Do 3dπ and 4fσ cross in FBe¹²⁺?

An electron in ℝ³ has H = −½Δ − 9/r_A − 4/r_B in atomic units, with A and B fixed R apart. In ξ = (r_A+r_B)/R and η = (r_B−r_A)/R, the level 3dπ has axial angular momentum m = 1, no node in ξ and one node in η, and 4fσ has m = 0, no node in ξ and 3 nodes in η (the names are those of the united atom). Are their energies E(R) ever equal?

Bounds are rounded outwards (lower ones down, upper ones up). The column "apart by at least" and the percentage come from the printed bounds.

3dπ starts from charge 13's 3d as −169/18 − 2.146R². 2pπ and 3dπ never cross, so at large R they end at −81/8 (n = 2 on A) and −9/2 (n = 3 on A), 3dπ with parabolic numbers n₁ = 0, n₂ = 1. There it is about −9/2 − 4/R − 2/R².
4fσ starts from charge 13's 4f as −169/32 − 0.6036R². 1sσ, 2pσ, 3dσ and 4fσ never cross, so at large R they end at −81/2 (n = 1 on A), −81/8 (n = 2 on A), −8 (n = 1 on B) and −9/2 (n = 3 on A), 4fσ with parabolic numbers n₁ = 0, n₂ = 2. There it is about −9/2 − 4/R − 4/R².
These series put 3dπ lower at small R and 4fσ lower at large R.

With E = −2p²/R², 2r_Ar_B(H−E) is the sum of X = −∂(ξ²−1)∂ + m²/(ξ²−1) + p²(ξ²−1) − 13Rξ on ξ > 1 and Y = −∂(1−η²)∂ + m²/(1−η²) + p²(1−η²) − 5Rη on |η| < 1. 3dπ pairs X's lowest eigenvalue α with Y's second β, and 4fσ the lowest with the fourth. As α + β grows with p and vanishes at the level, a level is above a trial energy exactly when its α + β > 0 there. On Laguerre and Legendre series, X and Y are diagonal plus a sum of squares. Dropping the squares beyond a cut gives exact floors under α and β, and zeroing the coefficients beyond it gives ceilings.
At R = 1.5 and p = 2.95, 3dπ has α ≤ −12.8 and β ≤ 12.4, so α + β ≤ −0.4; 4fσ has α ≥ −16.5 and β ≥ 17.0, so α + β ≥ 0.5. So 3dπ < −2(2.95/1.5)² < 4fσ.
At R = 2 and p = 3.8, 3dπ has α ≥ −16.2 and β ≥ 16.5, so α + β ≥ 0.3; 4fσ has α ≤ −21.2 and β ≤ 20.7, so α + β ≤ −0.5. So 4fσ < −2(3.8/2)² < 3dπ.
Hence they cross between 1.5 and 2. At 2, cuts at N Laguerre and L Legendre terms give:
N | L | 4fσ | 3dπ | apart by at least | time
2 | 5 | [−8.85, −6.99] | [−7.65, −7.03] | overlap | 6 ms
2 | 7 | [−7.79, −7.50] | [−7.10, −7.07] | 0.4 | 6 ms
2 | 9 | [−7.563, −7.530] | [−7.086, −7.074] | 0.444 | 6 ms
3 | 9 | [−7.537, −7.533] | [−7.077, −7.076] | 0.456 | 6 ms

Bisecting [1.5, 2], with cuts that enclose each level to 1/30 of their difference before rounding:
R | 3dπ | 4fσ | lower | N, L (each the larger of the two levels')
1.8 | [−7.41, −7.40] | [−7.58, −7.57] | 4fσ | 3, 9
1.6 | [−7.78, −7.76] | [−7.49, −7.47] | 3dπ | 3, 8
1.7 | [−7.580, −7.579] | [−7.547, −7.545] | 3dπ | 3, 9
1.75 | [−7.489, −7.488] | [−7.567, −7.565] | 4fσ | 3, 9
1.72 | [−7.544, −7.542] | [−7.556, −7.554] | 4fσ | 3, 10
1.71 | [−7.562, −7.561] | [−7.551, −7.550] | 3dπ | 3, 10
1.715 | [−7.55196, −7.55194] | [−7.55285, −7.55284] | 4fσ | 4, 11
A crossing lies in [1.71, 1.715], a range of 0.29%. The product RE falls as R grows, by the virial theorem, so the energy there is between 1.715×(−7.552)/1.71 ≥ −7.575 and 1.71×(−7.561)/1.715 ≤ −7.538, using long cuts for 3dπ's floor at 1.715 and its ceiling at 1.71.

There, uncertified, 3dπ has kinetic energy 4.42, ⟨ξ⟩ = 1.39 and ⟨η⟩ = −0.02 in its eigenfunctions of X and Y, and 4fσ has 8.30, 1.23 and −0.10, so the slopes differ by 3.88/1.71 ≈ 2.3.

Since RE falls, on a stretch [x, y] the difference 3dπ − 4fσ is at least (y × 3dπ's floor at y − x × 4fσ's ceiling at x)/y:
on [3.81, 4], (3.81×5.95 − 4×5.63)/4 ≥ 0.0373;
on [3.6, 3.81], (3.6×6.08 − 3.81×5.69)/3.81 ≥ 0.0548;
on [3.35, 3.6], (3.35×6.27 − 3.6×5.77)/3.6 ≥ 0.0645;
on [3.06, 3.35], (3.06×6.52 − 3.35×5.88)/3.35 ≥ 0.0755;
on [2.73, 3.06], (2.73×6.86 − 3.06×6.03)/3.06 ≥ 0.0901;
on [2.4, 2.73], (2.4×7.21 − 2.73×6.26)/2.73 ≥ 0.0784;
on [2.14, 2.4], (2.14×7.44 − 2.4×6.57)/2.4 ≥ 0.0640;
on [2, 2.14], (2×7.53 − 2.14×6.88)/2.14 ≥ 0.157.
That excludes a crossing from 2 to 4.